Temple and Schur bounds for Cr₄ as a square with coupled diagonals

All 4 sites are Cr³⁺ (s = 3/2). H = Σ J Sᵢ·Sⱼ over 6 bonds (model values, cm⁻¹):
J = 20 on 1–3, 2–4
J = 10 on 1–4
J = 8 on 1–2, 2–3, 3–4
Bound E(S), the lowest energy of total spin S, and find the ground state's spin.

Bounds are rounded outwards (lower ones down, upper ones up), and the terms of Schur's sum are rounded up. Errors and differences come from the printed numbers.

With S(…) summing spins, H is H₀ = 20 S₁·S₃ + 20 S₂·S₄ + 8 S(1,3)·S(2,4) plus V = 2 S₁·S₄. If S(1,3) and S(2,4) have spins a and b, H₀ has Kambe's levels ε = 6 a(a+1) + 6 b(b+1) + 4 S(S+1) − 150. Also 2 S₁·S₄ ≥ −2×(3/2)×(3/2 + 1) = −7.5.

By Weyl, a sector's nth level is at least its nth ε − 7.5; ρ is this bound for n = 2. Its first Kambe state has ⟨H⟩ = η ≥ E, where each bond of V adds J × projection factors × the dot product of the groups it joins. V's squared elements w to other states follow from 6j symbols, and only nonzero ones are listed. Temple gives E ≥ η − Σw/(ρ − η) if η < ρ. The Schur complement gives E ≥ L if L < ρ and Σ w/(ε − 7.5 − L) ≤ η − L.

S = 0, 4 multiplets: (a, b) = (0, 0) at ε = −150, (1, 1) at −126, (2, 2) at −78, (3, 3) at −6.
  η = −150 + 0 = −150, and ρ = −133.5.
  To (1, 1) at −126: w = 2²×75/16 = 18.75
  Temple: E ≥ −150 − 18.75/16.5 ≥ −151.137.
  Schur: L = −151.068 works, as 18.75/17.568 ≤ 1.0673 ≤ 1.068.

S = 1, 9 multiplets: (a, b) = (0, 1) at ε = −130, (1, 0) at −130, (1, 1) at −118, (1, 2) at −94, …
  η = −130 + 0 = −130. The lowest ε is degenerate, so Weyl's E ≥ −137.5 stands.

Diagonalization certifies −150.79265 ≤ E(0) ≤ −150.79264. Errors from that upper end, relative to η − E ≈ −150 + 150.79264 = 0.79264, with Schur and Ritz keeping the lowest Kambe states exactly:
  Weyl: ≥ −157.5 (846%)
  Temple: ≥ −151.137 (43%)
  1 state: ≥ −151.068 (35%), ≤ −150 (100%)
  2 states: ≥ −150.79295 (0.039%), ≤ −150.7882 (0.56%)
  3 states: ≥ −150.79265 (<0.01%), ≤ −150.79264 (<0.01%)
Second-order perturbation theory, −150 − 18.75/24 ≈ −150.781, is too high by 1.5% of η − E.

For other spins Weyl gives E(2) ≥ −109.5 from (1, 1), E(3) ≥ −61.5 from (1, 2), E(4) ≥ −5.5 from (2, 2), and no less for the rest. So S = 0 is lowest, by between −137.5 + 150.79264 = 13.29264 and −130 + 150.79265 = 20.79265 cm⁻¹.